One hole at infinite repulsion on a graph of seven sites and eleven bonds

Six electrons, at most one to a site, move with the hopping T for each spin, whose one-particle matrix is also called T. For this Hamiltonian H, enclose the lowest eigenvalue E₀, and compare it with the fully polarized states, for
  (a) T = (c₁†c₂ + c₁†c₃ + c₁†c₄ + c₂†c₅ + c₂†c₆ + c₃†c₅ + 3c₃†c₆ + 3c₄†c₅ + c₄†c₆ + c₅†c₇ + c₆†c₇ + h.c.)
  (b) T = (c₁†c₂ + c₁†c₃ + c₁†c₄ + c₂†c₅ + c₂†c₆ + c₃†c₅ + c₃†c₆ + c₄†c₅ + c₄†c₆ + c₅†c₇ + c₆†c₇ + h.c.)
  (c) T = (c₁†c₂ + c₁†c₃ + c₁†c₄ + c₂†c₅ + c₂†c₆ + 2c₃†c₅ + c₃†c₆ + 2c₄†c₅ + c₄†c₆ + c₅†c₇ + c₆†c₇ + h.c.)
  (d) T = (c₁†c₂ + c₁†c₃ + c₁†c₄ + 2c₂†c₅ + 2c₂†c₆ + 2c₃†c₅ + 2c₃†c₆ + 2c₄†c₅ + 2c₄†c₆ + c₅†c₇ + c₆†c₇ + h.c.)

Bounds are rounded outwards (lower ones down, upper ones up). Percentages come from the rounded numbers as printed.

(a) Split a state by the hole's site. Each hop maps one part unitarily onto another, so by Cauchy–Schwarz the energy is at least that of one particle whose amplitudes are the parts' norms, with every hopping negative (Nagaoka). For a positive vector, the least ratio of image to vector bounds that matrix from below. The negative hoppings map (10, 11, 18, 18, 19, 19, 8) to (−47, −48, −86, −86, −91, −91, −38), so E₀ ≥ −91/19 ≥ −4.7895.

Among polarized electrons the hole moves with −T. Here −T already has only negative hoppings, so a polarized state is a ground state. The amplitudes (4, 4, 7, 7, 7, 7, 3) go to (−18, −18, −32, −32, −35, −35, −14), and ⟨H⟩ = −1124/237 ≤ −4.7426.

Hence −4.7895 ≤ E₀ ≤ −4.7426, a gap of 0.99% of the trial energy's depth below the spectrum's mean (at 0). Numerically (uncertified) E₀ ≈ −4.7494, so the lower bound has 86% of the slack.

(b) The negative hoppings map (13, 14, 14, 14, 16, 16, 10) to (−42, −45, −45, −45, −52, −52, −32), so E₀ ≥ −13/4 = −3.25.

Here −T already has only negative hoppings, so a polarized state is a ground state. The amplitudes (5, 5, 5, 5, 6, 6, 4) go to (−15, −17, −17, −17, −19, −19, −12), and ⟨H⟩ = −606/188 = −303/94 ≤ −3.2234.

Hence −3.25 ≤ E₀ ≤ −3.2234, a gap of 0.83% of the trial energy's depth below the spectrum's mean (at 0). Numerically E₀ ≈ −3.2287, so the lower bound has 80% of the slack.

(c) The negative hoppings map (10, 10, 15, 15, 19, 12, 8) to (−40, −41, −60, −60, −78, −48, −31), so E₀ ≥ −78/19 ≥ −4.1053.

Here −T already has only negative hoppings, so a polarized state is a ground state. The amplitudes (4, 4, 6, 6, 8, 5, 3) go to (−16, −17, −25, −25, −31, −19, −13), and ⟨H⟩ = −814/202 = −407/101 ≤ −4.0297.

Hence −4.1053 ≤ E₀ ≤ −4.0297, a gap of 1.9% of the trial energy's depth below the spectrum's mean (at 0). Numerically E₀ ≈ −4.0336, so the lower bound has 95% of the slack.

(d) The negative hoppings map (9, 15, 15, 15, 18, 18, 7) to (−45, −81, −81, −81, −97, −97, −36), so E₀ ≥ −27/5 = −5.4.

Here −T already has only negative hoppings, so a polarized state is a ground state. The amplitudes (3, 5, 5, 5, 6, 6, 2) go to (−15, −27, −27, −27, −32, −32, −12), and ⟨H⟩ = −858/160 = −5.3625.

Hence −5.4 ≤ E₀ ≤ −5.3625, a gap of 0.70% of the trial energy's depth below the spectrum's mean (at 0). Numerically E₀ ≈ −5.3658, so the lower bound has 91% of the slack.